Quantum Max Cut on a graph with 6 vertices and 10 edges

On 6 qubits, hᵢⱼ = (1 − SWAPᵢⱼ)/2 projects on a singlet. Bound the top eigenvalue λ of Σ hᵢⱼ over the 10 edges 1–2, 1–5, 2–3, 2–6, 3–4, 3–5, 3–6, 4–5, 4–6, 5–6.

Bounds are rounded outwards (lower ones down, upper ones up). Percentages come from the printed bounds, and the share of λ that the matching achieves is rounded down.

Any state's score bounds λ from below. A maximum cut, {1,3,6} | {2,4,5}, misses 3–6, 4–5, and scores 8/2 as a product state. Singlets on the matching 1–5, 2–6, 3–4 leave 1/4 on the other edges, and score 3 + 7/4 = 4.75.

From above, a star of d edges has Σh ≤ (d+1)/2, so the positive parts of 2⟨h⟩ − 1 form a fractional matching. Its dual, yᵢ + yⱼ ≥ 1 with y = 1/2 on every vertex, gives λ ≤ (10 + 3)/2 = 6.5.

Squares of Hermitian operators are nonnegative, and expand by h² = h and {hᵢⱼ, hᵢₖ} = (hᵢⱼ + hᵢₖ − hⱼₖ)/2. Images are under (3 6).
  (5 − 3h₁₂ − 4h₁₅)² = 25 − 15h₁₂ − 18h₁₅ − 6h₂₅, weight 37
  (2 − (h₁₂ + h₂₃ + h₂₆))² = 4 − 2(h₁₂ + h₂₃ + h₂₆) − 0.5(h₁₃ + h₁₆ + h₃₆), weight 179
  (10 − 5h₂₃ − 6(h₃₄ + h₃₆) − 4h₃₅)² = 100 − 35h₂₃ − 39(h₃₄ + h₃₆) − 30h₃₅ − 15(h₂₄ + h₂₆) − 10h₂₅ − 12(h₄₅ + h₅₆) − 18h₄₆, weight 11, 2 images
  (7 − 4h₁₅ − 3(h₃₅ + h₅₆) − 2h₄₅)² = 49 − 24h₁₅ − 19.5(h₃₅ + h₅₆) − 14h₄₅ − 6(h₁₃ + h₁₆) − 4h₁₄ − 3(h₃₄ + h₄₆) − 4.5h₃₆, weight 10
  (3 − 2(h₃₄ + h₃₅ + h₄₅))² = 9 − 6(h₃₄ + h₃₅ + h₄₅), weight 42, 2 images
The weighted sum is ≥ 0, with constant 37×25 + 179×4 + 2×11×100 + 10×49 + 2×42×9 = 5087. Dropping non-edges, each coefficient of −h should reach 909:
  1–2: 37×15 + 179×2 = 913
  1–5: 37×18 + 10×24 = 906, short by 3
  2–3, 2–6: 179×2 + 11×35 + 11×15 = 908, short by 1 each
  3–4, 4–6: 11×39 + 11×18 + 10×3 + 42×6 = 909
  3–5, 5–6: 11×30 + 11×12 + 10×19.5 + 42×6 = 909
  3–6: 179×0.5 + 2×11×39 + 10×4.5 = 992.5
  4–5: 2×11×12 + 10×14 + 2×42×6 = 908, short by 1
Since h ≤ 1, λ ≤ (5087 + 6)/909 < 5.6029.

Diagonalization certifies 5.44755 ≤ λ ≤ 5.44756. Measured from the lower end, the stars are 19% off and these squares 2.9%. At level k of a hierarchy, a semidefinite program finds the best sum of squares of degree-k polynomials in Paulis or swaps:
  Pauli level 1 (11 moments): λ ≤ 7.0001, 28% off
  swap level 1 (38 moments): λ ≤ 5.44756, <0.001% off
  Pauli level 2 (38 moments): λ ≤ 5.44756, <0.001% off
  swap level 2 (47 moments, 0.2 s): λ ≤ 5.44756, <0.001% off

Total spin 3 scores 0. For each lower total spin S, the top eigenvalue, and its bound from swap level 1 with ⟨hS²⟩ = S(S+1)⟨h⟩ imposed:
  S = 2, irrep [5,1], dimension 6 − 1 = 5: x/2 ≈ 2.838, where x³ − 12x² + 44x − 46 = 0; bound 2.838
  S = 1, irrep [4,2], dimension 15 − 6 = 9: 4.658; bound 4.659
  S = 0, irrep [3,3], dimension 20 − 15 = 5: x/2 ≈ 5.448, where x³ − 24x² + 185x − 460 = 0; bound 5.448
Only S = 0 has a bound reaching λ.

By the printed squares alone, the matching achieves 4.75/5.6029 ≥ 84.7% of λ.